Raising a lower bound with T1 and T2 operators, a few at a time: 4 electrons in 4 orbitals of the anion [C-]1=NC1 with its N–C3 bond stretched to 1.90 Å

The anion C₂H₂N⁻ (SMILES [C-]1=NC1, with its heavy atoms numbered from the left), with its N–C3 bond stretched from 1.45 to 1.90 Å. Bond lengths in Å: C1–N 1.27; C1–C3 1.60. We keep 4 electrons in 4 localized RHF/cc-pVDZ orbitals, and freeze the other 18. Filled in the mean field: 1 = σ(C1–N–C3), 2 = π(C1–N). Empty: 3 = σ*(N–C3), 4 = π*(C1–N).

Let a_p and b_p remove an up and a down electron from orbital p, and E_pq = a_p†a_q + b_p†b_q. Then H = Σ h_pq E_pq + ½ Σ (pq|rs) (E_pq E_rs − δ_qr E_ps) is defined by these rounded integrals, with h_pq = h_qp and (pq|rs) = (qp|rs) = (rs|pq). Any others are set to zero. That can drop small repulsion integrals, apart from their mean field, which we add to h. With that and the rounding, this H is only a model of the active space. Energies are in millihartree.
h11 = −1863, h22 = −1581, h33 = −1205, h44 = −1179, h13 = −155, h24 = 93
(11|11) = 559, (11|22) = 438, (11|33) = 496, (11|44) = 437, (22|22) = 528, (22|33) = 421, (22|44) = 487, (33|33) = 534, (33|44) = 387, (44|44) = 542
(12|12) = 22, (13|13) = 124, (14|14) = 14, (23|23) = 13, (24|24) = 134, (34|34) = 9
(11|13) = −11, (11|24) = −10, (22|13) = 89, (22|24) = −70, (33|13) = 5, (33|24) = −68, (44|13) = 56, (44|24) = 23
(12|14) = 3, (12|23) = 12, (12|34) = −7, (13|24) = −60, (14|23) = −6, (14|34) = 7, (23|34) = −8

E₀ is the lowest energy of this finite-basis H for N↑ = 2 up and N↓ = 2 down electrons. Write u_p = a_p†a_p and d_p = b_p†b_p for the occupations. ⟨H⟩ is linear in the moments, the expectation values of normal-ordered products, which make up the reduced density matrices (RDMs). As H is real, we can take the state to be real, so that a product and its adjoint have the same moment. We also average every state over exchanging up and down, so that ⟨d1⟩ = ⟨u1⟩ and so on. Minimizing ⟨H⟩ over all values of the moments that meet a chosen set of necessary conditions is a semidefinite program, and gives a lower bound (the variational 2-RDM method, or bootstrap).

The N-representability conditions that we impose are:
- Sum rules: ⟨(N↑ − 2)X⟩ = ⟨(N↓ − 2)X⟩ = 0, where X is 1, a_p†a_q or b_p†b_q.
- The square O†O has ⟨O†O⟩ ≥ 0 for every real combination O of the operators in a chosen basis, so that their moment matrix ⟨A†B⟩ is positive semidefinite. It has a block for each way of changing N↑ and N↓, up to exchanging them: a†a (with b†b and 1), a†b, aa, ba, a†a†, a†b†, a and a†. Complete blocks give the P (pair), Q (hole pair) and G (particle–hole) conditions.

For a cubic operator O, the three-body terms cancel in the anticommutator {O†, O} = O†O + OO†, which we take as its square. So ⟨{O†, O}⟩ ≥ 0 is one more condition on the same moments (Erdahl). Cubic operators in the basis get blocks of their own, with entries ⟨{A†, B}⟩. The blocks are a†aa (with b†ba) and b†aa, which if complete give the T2 condition, and aaa and baa, which give T1.

This H is small enough to diagonalize, so we do that first. To make a trial state, we take the main kets of the exact lowest state, and optimize and round their amplitudes. This trial state, which we don't normalize, gives an upper bound. In its kets, pq creates the singlet pair a_p†b_q† + a_q†b_p†, and pp creates a_p†b_p†.
ψ = 1000|11 22⟩ − 155|11 44⟩ − 93|22 33⟩ + 34|11 24⟩ + 33|13 24⟩ + 20|33 44⟩ + 13|13 22⟩ − 12|11 33⟩ − 11|12 34⟩ − 8|22 44⟩ − 7|13 44⟩ − 7|24 33⟩
Its energy is U ≈ −4134.543, and its correlation energy, counted from its first ket, is 42. The orbitals hold 1.98, 1.94, 0.02 and 0.06 electrons. By the gap we mean U minus the lower bound, and by a gain or loss a rise or fall of the lower bound. We also use E₀ to judge our progress and decide when to stop.

We start with every linear and quadratic operator in the basis. The bound is then −4136.589.

At each step we look for single operators or small groups that would rule out the current minimizer, and shortlist them, mainly by cheap estimates that use ψ. We try each candidate by solving again, and keep the one that raises the bound most per operator. Those that we show or work through are picked afterwards: the winner, and a sample that favours large gains and violations. Choices are made before rounding, and ties or very near ties are broken arbitrarily. Gains, losses and computed bounds follow from the rounded gaps, so a very small gain or loss shows as zero. Moments, matrix entries, weights and other diagnostics are each rounded from unrounded values, so they can disagree in the last digits, or show as zero when small. Numbers are computed in floating point unless they are called proved. Proved bounds are rounded outwards, and the windows between them come from the printed numbers, as do percentages. By the minimizer we mean the optimal moments, taken near their analytic centre if they aren't unique.

The dual solution is a certificate: it writes ⟨H⟩ as the bound plus nonnegative terms, such as weighted squares. A term's slack is its value in ψ, so the slacks add up to the gap and show where the bound, or ψ, falls short. In a tight certificate, an operator's square can therefore have a large weight only if the operator nearly annihilates ψ. A certificate's split into squares isn't unique, so squares that we quote in different places can come from different splits. If a square averages to −v at the minimizer, forcing it up to zero should raise the bound by about kv²/2, where k is its stiffness. A new operator often gains more than that, since it allows other squares too. One extra solve gives the stiffness of every square: 1/k = gᵀ(∇²Φ)⁻¹g, where g is the gradient of that average with respect to the independent moments, and Φ = −μ Σ log det is the interior-point solver's barrier, summed over the blocks and scalar inequalities, at the central path's point with μ = gap/200.

Step 1. The gap is 2.046. We try 22 candidates, and show 7.
Terms with most slack, taking at most one from each block: the square of a2†a4 + b2†b4 + 0.28 u4 − 0.32 + … with weight 223 has 0.6; the square of a4†b3 + a1†b2 − 0.41 a1†b4 + 0.4 a2†b3 + … with weight 10 has 0.15.
add | lowest eigenvector of the enlarged matrix | eigenvalue −v | eigenvector's square in ψ | k | kv²/2 | gain
a2†a3a1, b1†b4a1, b2†b1a3 | 0.7 a2†a3a1 − 0.6 b1†b4a1 + 0.2 b2†b1a3 | −0.0032 | 0.00053 | 130000 | 0.67 | 0.468
b1†a3a1, b1†a4a2, b4†a4a3 | 0.7 b4†a4a3 + 0.5 b1†a3a1 + 0.5 b1†a4a2 | −0.0035 | 0.00071 | 100000 | 0.61 | 0.535
b2†a3a1, b2†a4a2, b3†a4a3 | 0.7 b3†a4a3 − 0.5 b2†a4a2 − 0.5 b2†a3a1 | −0.0039 | 0.00040 | 90000 | 0.68 | 0.584
b2†a4a1, b2†a3a2, b4†a2a1, b4†a3a2, b4†a4a3 | 0.7 b2†a4a1 − 0.6 b4†a4a3 − 0.4 b2†a3a2 − 0.3 b4†a3a2 + … | −0.0052 | 0.0010 | 69000 | 0.93 | 1.120
b3a2a1, b2a3a1 | 0.7 b2a3a1 + 0.7 b3a2a1 | −0.0027 | 0.00054 | 57000 | 0.21 | 0.165
b4a2a1, b2a4a1, b4a4a1, b2a3a2, b4a4a3 | 0.7 b2a3a2 − 0.6 b4a2a1 − 0.4 b2a4a1 − 0.3 b4a4a1 + … | −0.0052 | 0.0010 | 69000 | 0.93 | 1.120
b4a3a1, b1a4a3 | 0.7 b4a3a1 − 0.7 b1a4a3 | −0.0027 | 0.00054 | 68000 | 0.25 | 0.164
We keep b2†a4a1, b2†a3a2, b4†a2a1, b4†a3a2 and b4†a4a3. To see why b2†a4a1 and b4†a2a1 go together, note that b2†a4a1|11 44⟩ = −b4†a2a1|11 22⟩. These kets have amplitudes −155 and 1000 in ψ, so they cancel in b2†a4a1 − 0.15 b4†a2a1. Its square averages to 0.0080 in ψ, against 0.032 for b2†a4a1 alone. The new certificate has b4†a2a1 in the square of b2†a3a2 − 0.75 b2†a4a1 + 0.74 b4†a4a3 + 0.05 b4†a2a1 + …, with weight 234.

Step 2. The gap is 0.926. We try 23 candidates, and show 8.
Slack in each block or other part of the certificate, leaving out any that rounds to zero: a†a 0.61, a†b 0.06, ba 0.05, a†b† 0.10, b†aa 0.11.
Terms with most slack: the square of a1†a3 + b1†b3 − 0.45 a2†a4 − 0.46 + … with weight 296 has 0.21; the square of b2†a3a2 + 0.82 b4†a4a3 − 0.78 b2†a4a1 + 0.43 b4†a3a2 + … with weight 215 has 0.11.
(a) The minimizer has ⟨a1†b3†b2a4⟩ = 0.0013 (0.0006 in ψ; coefficient −24 in ⟨H⟩, counting every term with this moment). For A = b1†a4a2 and B = b4†a4a3,
⟨{A†, A}⟩ = ⟨u1⟩ − ⟨u1d2⟩ − ⟨u1d4⟩ + ⟨u2u4⟩ = −0.00007
⟨{A†, B}⟩ = −⟨a1†b3†b2a4⟩ = −0.0013, ⟨{B†, B}⟩ = ⟨u4⟩ + ⟨u3u4⟩ − ⟨u3d4⟩ − ⟨u4d4⟩ = 0.0034
So O = A + 0.3B has ⟨{O†, O}⟩ = −0.00054, against 0.00011 in ψ.
Adding b1†a4a2 would give the enlarged matrix the lowest eigenvalue −0.00070, whose eigenvector's square has stiffness 280000, which suggests a gain of 0.069. It gains 0.197.
(b) The minimizer has ⟨u4⟩ = 0.0283 (0.0278 in ψ). For A = b4a4a2 and B = b3a3a2,
⟨{A†, A}⟩ = 1 − ⟨u2⟩ − 2⟨u4⟩ + ⟨u2u4⟩ + ⟨u2d4⟩ + ⟨u4d4⟩ = −0.00006
⟨{A†, B}⟩ = ⟨a3†b3†b4a4⟩ = 0.0039, ⟨{B†, B}⟩ = 1 − ⟨u2⟩ − 2⟨u3⟩ + ⟨u2u3⟩ + ⟨u2d3⟩ + ⟨u3d3⟩ = 0.033
So O = A − 0.1B has ⟨{O†, O}⟩ = −0.00051, against 0.000025 in ψ.
Adding b3a3a2 and b4a4a2 would give eigenvalue −0.00052 and stiffness 650000, so we expect 0.088. They gain 0.095, and separately they gain 0.000 and 0.005.
Gains from other candidates: b1†a3a1 → 0.096; b2†a2a1 → 0.102; b2†a4a3 → 0.112; b3a2a1, b4a3a1 and b1a4a1 → 0.040; b1a3a1 and b2a3a2 → 0.136; b2a3a1 and b1a4a1 → 0.121.
We keep b1†a4a2, which takes two electrons from π(C1–N) and π*(C1–N) and puts one into σ(C1–N–C3). Since b1†a4a2 puts an electron into the nearly full σ(C1–N–C3), and its adjoint puts an electron into the nearly full π(C1–N), both nearly annihilate ψ, and its square averages to only 0.0002 there. The new certificate has b1†a4a2 in the square of b1†a4a2 + 0.51 b4†a4a3 − 0.5 b2†a3a2 − 0.017 b4†a3a2 + …, with weight 294, and its cross terms with b1†a4a2 supply 10 of the coefficient 28 of ⟨a1†b3†b4a4⟩ in ⟨H⟩.

Step 3. The gap is 0.729. We try 23 candidates, and show 10.
(a) The minimizer has ⟨a1†b4†b3a2⟩ = 0.0046 (0.0026 in ψ; coefficient −28 in ⟨H⟩). For A = b1†a3a1 and B = b2†a4a1,
⟨{A†, A}⟩ = ⟨u1⟩ + ⟨u1u3⟩ − ⟨u1d1⟩ − ⟨u1d3⟩ = −0.0002
⟨{A†, B}⟩ = −⟨a1†b4†b3a2⟩ = −0.0046, ⟨{B†, B}⟩ = ⟨u2⟩ + ⟨u1u4⟩ − ⟨u1d2⟩ − ⟨u2d4⟩ = 0.03
So O = A + 0.1B has ⟨{O†, O}⟩ = −0.00082, against 0.000024 in ψ.
Adding b1†a3a1 would give eigenvalue −0.0011 and stiffness 400000, so we expect 0.24. It gains 0.192.
(b) The minimizer has ⟨u4⟩ = 0.0283 (0.0278 in ψ) and ⟨a1†b4†b3a2⟩ = 0.0046 (0.0026 in ψ; coefficient −28 in ⟨H⟩). For A = b1a4a2 and B = b2a3a2,
⟨{A†, A}⟩ = 1 − ⟨u1⟩ − ⟨u2⟩ − ⟨u4⟩ + ⟨u1d2⟩ + ⟨u1d4⟩ + ⟨u2u4⟩ = −0.0002
⟨{A†, B}⟩ = ⟨a1†b4†b3a2⟩ = 0.0046, ⟨{B†, B}⟩ = 1 − 2⟨u2⟩ − ⟨u3⟩ + ⟨u2u3⟩ + ⟨u2d2⟩ + ⟨u2d3⟩ = 0.03
So O = A − 0.1B has ⟨{O†, O}⟩ = −0.00082, against 0.000024 in ψ.
Adding b2a3a2 and b1a4a2 would give eigenvalue −0.00086 and stiffness 520000, so we expect 0.19. They gain 0.175, and separately they gain 0.000 and 0.028.
(c) The minimizer has ⟨u1a2†a4⟩ = 0.035 (0.028 in ψ; coefficient −52 in ⟨H⟩) and ⟨a1†b1†b4a4⟩ = −0.013 (−0.008 in ψ; coefficient 28 in ⟨H⟩). For A = b1†a4a2, B = b4†a4a1, C = b4†a3a2 and D = b4†a2a1,
⟨{A†, A}⟩ = ⟨u1⟩ − ⟨u1d2⟩ − ⟨u1d4⟩ + ⟨u2u4⟩ = 0.00026
⟨{A†, B}⟩ = −⟨a1†b1†b4a2⟩ = −0.00008, ⟨{B†, B}⟩ = ⟨u4⟩ + ⟨u1u4⟩ − ⟨u1d4⟩ − ⟨u4d4⟩ = 0.00592
⟨{A†, C}⟩ = −⟨a1†b3†b4a4⟩ = 0.00030, ⟨{B†, C}⟩ = ⟨a1†a4†a3a2⟩ = 0.01059, ⟨{C†, C}⟩ = ⟨u4⟩ + ⟨u2u3⟩ − ⟨u2d4⟩ − ⟨u3d4⟩ = 0.0313
⟨{A†, D}⟩ = ⟨a1†b1†b4a4⟩ = −0.0126, ⟨{B†, D}⟩ = ⟨u1a2†a4⟩ − ⟨d4a2†a4⟩ = 0.0416, ⟨{C†, D}⟩ = −⟨u2a1†a3⟩ + ⟨d4a1†a3⟩ = −0.014, ⟨{D†, D}⟩ = ⟨u4⟩ + ⟨u1u2⟩ − ⟨u1d4⟩ − ⟨u2d4⟩ = 0.96
So O = A − B + 0.3C + 0.06D has ⟨{O†, O}⟩ = −0.00057, against 0.00080 in ψ.
Adding b4†a4a1 would give eigenvalue −0.00047 and stiffness 88000, so we expect 0.010. It gains 0.048.
Gains from other candidates: a2†a3a1, b1†b2a3 and b4†b3a3 → 0.130; a2†a3a1 and b4†b3a3 → 0.056; b2†a2a1 → 0.077; b2†a4a3, b3†a3a1 and b4†a4a1 → 0.206; b3†a4a2 → 0.124; b2a2a1 and b3a3a1 → 0.049; b2a4a1 and b1a4a2 → 0.115.
We keep b1†a3a1, which takes two electrons from σ(C1–N–C3) and σ*(N–C3) and puts one into σ(C1–N–C3).

Step 4. The gap is 0.537. We try 22 candidates.
As a check, we then solve for each operator not yet in block b†aa, with these gains: b1†a2a1 → 0.000; b1†a4a1 → 0.000; b1†a3a2 → 0.000; b1†a4a3 → 0.000; b2†a2a1 → 0.058; b2†a3a1 → 0.000; b2†a4a2 → 0.000; b2†a4a3 → 0.114; b3†a2a1 → 0.000; b3†a3a1 → 0.027; b3†a4a1 → 0.000; b3†a3a2 → 0.000; b3†a4a2 → 0.042; b3†a4a3 → 0.000; b4†a3a1 → 0.000; b4†a4a1 → 0.038; b4†a4a2 → 0.000.
The best of these is also the best of our candidates. We keep b2†a4a3, which takes two electrons from σ*(N–C3) and π*(C1–N) and puts one into π(C1–N).

Step 5. The gap is 0.423. We try 23 candidates, and show 7.
Slack by part: a†a 0.234, a†b 0.119, aa 0.001, ba 0.018, a†a† 0.001, a†b† 0.022, b†aa 0.028.
(a) The minimizer has ⟨u3⟩ = 0.0129 (0.0121 in ψ) and ⟨d3a2†a4⟩ = 0.0017 (0.0008 in ψ; coefficient −272 in ⟨H⟩). For A = b2a3a1, B = b4a3a1 and C = b3a2a1,
⟨{A†, A}⟩ = 1 − ⟨u1⟩ − ⟨u2⟩ − ⟨u3⟩ + ⟨u1u3⟩ + ⟨u1d2⟩ + ⟨u2d3⟩ = 0.0004
⟨{A†, B}⟩ = −⟨a2†a4⟩ + ⟨d1a2†a4⟩ + ⟨d3a2†a4⟩ = 0.00028, ⟨{B†, B}⟩ = 1 − ⟨u1⟩ − ⟨u3⟩ − ⟨u4⟩ + ⟨u1u3⟩ + ⟨u1d4⟩ + ⟨u3d4⟩ = 0.0003
⟨{A†, C}⟩ = ⟨a2†b3†b2a3⟩ = −0.0011, ⟨{B†, C}⟩ = ⟨a2†b3†b4a3⟩ = 0.0006, ⟨{C†, C}⟩ = 1 − ⟨u1⟩ − ⟨u2⟩ − ⟨u3⟩ + ⟨u1u2⟩ + ⟨u1d3⟩ + ⟨u2d3⟩ = 0.0022
So O = A − 0.8B + 0.6C has ⟨{O†, O}⟩ = −0.0010, against 0.00017 in ψ.
Adding b3a2a1, b2a3a1 and b4a3a1 would give eigenvalue −0.00048 and stiffness 210000, so we expect 0.024. They gain 0.022, though none of them helps alone.
(b) The minimizer has ⟨d3a1†a3⟩ = −0.0013 (−0.0018 in ψ; coefficient 20 in ⟨H⟩) and ⟨u3d3⟩ = 0.0094 (0.0089 in ψ). For A = b3†a3a1, B = b1†a3a1, C = b2†a3a2 and D = b2†a4a1,
⟨{A†, A}⟩ = ⟨u3⟩ + ⟨u1u3⟩ − ⟨u1d3⟩ − ⟨u3d3⟩ = 0.00037
⟨{A†, B}⟩ = ⟨a1†a3⟩ − ⟨d1a1†a3⟩ − ⟨d3a1†a3⟩ = −0.00018, ⟨{B†, B}⟩ = ⟨u1⟩ + ⟨u1u3⟩ − ⟨u1d1⟩ − ⟨u1d3⟩ = 0.00030
⟨{A†, C}⟩ = −⟨a1†b2†b3a2⟩ = 0.00078, ⟨{B†, C}⟩ = −⟨a1†b2†b1a2⟩ = −0.00115, ⟨{C†, C}⟩ = ⟨u2⟩ + ⟨u2u3⟩ − ⟨u2d2⟩ − ⟨u2d3⟩ = 0.0054
⟨{A†, D}⟩ = −⟨a2†b3†b4a3⟩ = −0.00058, ⟨{B†, D}⟩ = −⟨a1†b4†b3a2⟩ = −0.0030, ⟨{C†, D}⟩ = ⟨a1†a4†a3a2⟩ = 0.0109, ⟨{D†, D}⟩ = ⟨u2⟩ + ⟨u1u4⟩ − ⟨u1d2⟩ − ⟨u2d4⟩ = 0.0322
So O = A + 0.7B − 0.4C + 0.2D has ⟨{O†, O}⟩ = −0.00038, against 0.00014 in ψ.
Adding b3†a3a1 would give eigenvalue −0.00036 and stiffness 200000, so we expect 0.013. It gains 0.039.
Gains from other candidates: b3†a4a2 → 0.045; b3a2a1 and b2a4a2 → 0.002; b4a2a1, b3a3a1 and b4a4a1 → 0.011; b3a3a1 and b4a4a1 → 0.002; b4a3a1 and b3a4a1 → 0.004.
We keep b3†a4a2, which takes two electrons from π(C1–N) and π*(C1–N) and puts one into σ*(N–C3). Since b3†a4a2 takes an electron from the nearly empty π*(C1–N), and its adjoint takes an electron from the nearly empty σ*(N–C3), both nearly annihilate ψ, and its square averages to only 0.0002 there. The new certificate has b3†a4a2 in the square of b1†a4a2 − 0.87 b3†a4a2 − 0.5 b1†a3a1 − 0.37 b2†a3a2 + …, with weight 191, and its cross terms with b3†a4a2 supply −335 of the coefficient −620 of ⟨a1†a3⟩ in ⟨H⟩.

Step 6. The gap is 0.378. We try 27 candidates, and show 8.
(a) The minimizer has ⟨u3a2†a4⟩ = 0.0012 (0.0006 in ψ; coefficient −240 in ⟨H⟩) and ⟨a1†a4†a3a2⟩ = 0.0107 (0.0100 in ψ; coefficient 212 in ⟨H⟩). For A = b1†a4a2, B = b4†a4a3, C = b4†a4a1 and D = b4†a3a2,
⟨{A†, A}⟩ = ⟨u1⟩ − ⟨u1d2⟩ − ⟨u1d4⟩ + ⟨u2u4⟩ = 0.00017
⟨{A†, B}⟩ = −⟨a1†b3†b2a4⟩ = −0.00059, ⟨{B†, B}⟩ = ⟨u4⟩ + ⟨u3u4⟩ − ⟨u3d4⟩ − ⟨u4d4⟩ = 0.00326
⟨{A†, C}⟩ = −⟨a1†b1†b4a2⟩ = −0.00017, ⟨{B†, C}⟩ = ⟨u4a1†a3⟩ − ⟨d4a1†a3⟩ = −0.00045, ⟨{C†, C}⟩ = ⟨u4⟩ + ⟨u1u4⟩ − ⟨u1d4⟩ − ⟨u4d4⟩ = 0.00531
⟨{A†, D}⟩ = −⟨a1†b3†b4a4⟩ = 0.00016, ⟨{B†, D}⟩ = −⟨u3a2†a4⟩ + ⟨d4a2†a4⟩ = −0.00666, ⟨{C†, D}⟩ = ⟨a1†a4†a3a2⟩ = 0.01069, ⟨{D†, D}⟩ = ⟨u4⟩ + ⟨u2u3⟩ − ⟨u2d4⟩ − ⟨u3d4⟩ = 0.0321
So O = A + 0.8B − 0.6C + 0.38D has ⟨{O†, O}⟩ = −0.00031, against 0.00014 in ψ.
Adding b4†a4a1 would give eigenvalue −0.00022 and stiffness 160000, so we expect 0.004. It gains 0.009.
(b) The minimizer has ⟨u3⟩ = 0.0127 (0.0121 in ψ). For A = b2a3a1 and B = b3a2a1,
⟨{A†, A}⟩ = 1 − ⟨u1⟩ − ⟨u2⟩ − ⟨u3⟩ + ⟨u1u3⟩ + ⟨u1d2⟩ + ⟨u2d3⟩ = 0.00028
⟨{A†, B}⟩ = ⟨a2†b3†b2a3⟩ = −0.00090, ⟨{B†, B}⟩ = 1 − ⟨u1⟩ − ⟨u2⟩ − ⟨u3⟩ + ⟨u1u2⟩ + ⟨u1d3⟩ + ⟨u2d3⟩ = 0.00223
So O = A + 0.4B has ⟨{O†, O}⟩ = −0.000083, against 0.000043 in ψ.
Adding b3a2a1 and b2a3a1 would give eigenvalue −0.000071 and stiffness 660000, so we expect 0.002. They gain 0.003, though neither helps alone.
(c) The minimizer has ⟨u3⟩ = 0.0127 (0.0121 in ψ) and ⟨u4⟩ = 0.02799 (0.02776 in ψ). For A = b1a4a3 and B = b3a4a1,
⟨{A†, A}⟩ = 1 − ⟨u1⟩ − ⟨u3⟩ − ⟨u4⟩ + ⟨u1d3⟩ + ⟨u1d4⟩ + ⟨u3u4⟩ = 0.00219
⟨{A†, B}⟩ = ⟨a1†b3†b1a3⟩ = 0.003100, ⟨{B†, B}⟩ = 1 − ⟨u1⟩ − ⟨u3⟩ − ⟨u4⟩ + ⟨u1u4⟩ + ⟨u1d3⟩ + ⟨u3d4⟩ = 0.00425
So O = A − 0.7B has ⟨{O†, O}⟩ = −0.000068, against 0.000028 in ψ.
Adding b3a4a1 and b1a4a3 would give eigenvalue −0.000049 and stiffness 2800000, so we expect 0.003. They gain 0.005, though neither helps alone.
Gains from other candidates: b2†a2a1 → 0.006; b2†a3a1 and b3†a4a3 → 0.001; b3†a3a1 → 0.005; b3a2a1, b2a3a1 and b3a3a2 → 0.005; b4a3a1 and b3a3a2 → 0.000.
We keep b4†a4a1, which takes two electrons from σ(C1–N–C3) and π*(C1–N) and puts one into π*(C1–N).

At step 6 we also tried adding many operators at once and pruning them, but got no better small group. With 10 operators added, the bound is −4134.912 and the gap is 0.369. We stop here, after trying two more steps and undoing them, because they gain little per operator. The first one's best candidate, b3†a3a1, would gain only 0.005. Adding many operators at once and pruning them gives no better small group.

To judge what completing one block would gain, we can add up kv²/2 over the negative eigenvectors that it would have at the last minimizer:
block | lowest eigenvalue | Σ kv²/2 | gain
a†aa | −0.0015 | 0.34 | 0.304
b†aa | −0.00039 | 0.021 | 0.009
aaa | 0 | 0 | 0.000
baa | −0.00039 | 0.021 | 0.009
Completing every cubic block would leave a gap of 0.065.

To see which of the first 5 choices still matter, we take each out of the final basis in turn:
operators | gain when added | loss if removed now
b2†a4a1, b2†a3a2, b4†a2a1, b4†a3a2, b4†a4a3 | 1.120 | 1.412
b1†a4a2 | 0.197 | 0.192
b1†a3a1 | 0.192 | 0.083
b2†a4a3 | 0.114 | 0.081
b3†a4a2 | 0.045 | 0.047

The sum-of-squares certificate for the conditions that we chose, rounded to rational numbers and verified in exact arithmetic, proves E₀ ≥ −4134.912. These are some of its main squares:
weight | operator | slack
417 | b1†b3 + 0.47 a1†a3 − 0.31 b2†b4 − 0.31 a2†a4 + … | 0.139
356 | b4a4 + 0.16 b2a2 + 0.12 b3a3 + … | 0.018
323 | a1†a3 − 0.22 a2†a4 − 0.21 b2†b4 + 0.11 b3†b1 + … | 0.064
394 | b1†a4a2 − 0.46 b3†a4a2 + 0.3 b4†a4a3 − 0.09 b2†a3a2 + … | 0.001
281 | b4†a4a3 − 0.54 b2†a4a1 + 0.44 b2†a3a2 + 0.24 b4†a3a2 + … | 0.017
202 | b4†a4a1 − 0.48 b4†a3a2 − 0.26 b3†a4a2 − 0.19 b2†a4a1 + … | 0.008
Note that a1†a3|22 33⟩ = b3†b1|11 22⟩. These kets have amplitudes −93 and 1000 in ψ, so they cancel in a1†a3 + 0.093 b3†b1. Its square averages to 0.0032 in ψ, against 0.012 for a1†a3 alone.

With the trial state, we have proved −4134.912 ≤ E₀ ≤ −4134.542, a window of 0.370, or 0.88% of ψ's correlation energy. Our earlier diagonalization gave E₀ ≈ −4134.544, so the lower bound is off by 0.368 and the upper by 0.002.